Inner projections for two charged anyons with statistics parameter 1/5 in a trap

Two anyons in a plane gain the phase exp(iπα), α = 1/5, on exchange, and their wavefunction vanishes at contact. They have H = ½(p₁² + p₂² + r₁² + r₂²) + V in oscillator units, with V = 0.8/r at distance r. E is the lowest level with relative angular momentum −2 + α and an unexcited centre of mass.

Bounds are rounded outwards (lower ones down, upper ones up). Gaps come from the printed numbers.

Write the state as f(r) times the free r^(9/5) exp(−r²/4). On f, H = 19/5 + K + V, and means ⟨…⟩ have the weight r^(23/5) exp(−r²/2). Here Krᵏ = k rᵏ − k(k + 18/5) rᵏ⁻², so Kr = −(23/5)/r + r and Kr² = −56/5 + 2r². Its levels are 0, 2, 4, … ⟨Krᵏ⟩ = 0 and ⟨r⟩ = μ = √2 Γ(33/10)/Γ(14/5) ≈ 2.263629 give ⟨r⁻¹⟩ = (5/23)μ, ⟨r²⟩ = 28/5, ⟨r³⟩ = (33/5)μ, ⟨r⁴⟩ = 1064/25 and ⟨r⁵⟩ = (1419/25)μ.

Schwarz's inequality gives V ≥ |g⟩⟨g|/⟨g²/V⟩ for any g. Choosing g = (K − ε)f makes this weaker repulsion solvable: it lifts as many of K's levels above ε as the quadratic form G = ⟨fg⟩ + ⟨g²/V⟩ has negative directions. Try f = 1 + (4/23)r, with Kf = −(4/5)/r + (4/23)r and 1/V = r/0.8:
⟨f²⟩ = ⟨1 + (8/23)r + (16/529)r²⟩ = 1 + (8/23)μ + 448/2645 = 3093/2645 + (8/23)μ
⟨f Kf⟩ = ⟨−(4/5)/r − 16/115 + (4/23)r + (16/529)r²⟩ = −(4/23)μ − 16/115 + (4/23)μ + 448/2645 = 16/529
⟨rf²⟩ = ⟨r + (8/23)r² + (16/529)r³⟩ = μ + 224/115 + (528/2645)μ = 224/115 + (3173/2645)μ
⟨rf Kf⟩ = ⟨−4/5 − (16/115)r + (4/23)r² + (16/529)r³⟩ = −4/5 − (16/115)μ + 112/115 + (528/2645)μ = 4/23 + (32/529)μ
⟨r(Kf)²⟩ = ⟨(16/25)/r − (32/115)r + (16/529)r³⟩ = (16/115)μ − (32/115)μ + (528/2645)μ = (32/529)μ.
So G ≈ 0.20141 − 2.7338ε + 5.8292ε², negative from 0.092 to 0.377. Hence E − 19/5 ≥ 0.377. This f has the exact cusp, so (K + V)f = 16/115 + (4/23)r, with mean 0.38685 and variance 0.00279. Temple's bound with the free level 2 is 0.385.

At ε = 0.385, one level must be lifted:
f = 1 + 0.15r − 0.0074r²
g = −0.69/r − 0.30212 + 0.09225r − 0.011951r²
⟨fg⟩ ≈ ⟨−0.69/r − 0.40562 + 0.052038r + 0.0041222r² − 0.0024753r³ + 0.000088437r⁴⟩ ≈ −0.63750
⟨g²/V⟩ ≈ ⟨0.59513/r + 0.52116 − 0.045036r − 0.049061r² + 0.019664r³ − 0.0027562r⁴ + 0.00017853r⁵⟩ ≈ 0.63675.
G ≈ −0.00075 < 0, so E − 19/5 ≥ 0.385. Bazley's projection on 1, 2, 4, 8 and 16 of K's eigenfunctions gives 0.353, 0.3760, 0.3830, 0.38492 and 0.38536.

Building f from the first n of 1, r, r², …, with Rayleigh–Ritz in the same, encloses E − 19/5. Gaps are relative to V's shift of this level, about 0.385.
n | lower | upper | gap | time
2 | 0.38479 | 0.38556 | 0.20% | 7 ms
3 | 0.385456 | 0.385487 | 0.0081% | 8 ms
4 | 0.3854830 | 0.3854847 | 0.00044% | 10 ms
6 | 0.3854846057 | 0.3854846130 | 1.9×10⁻⁶% | 20 ms
So 4.1854846057 ≤ E ≤ 4.1854846130.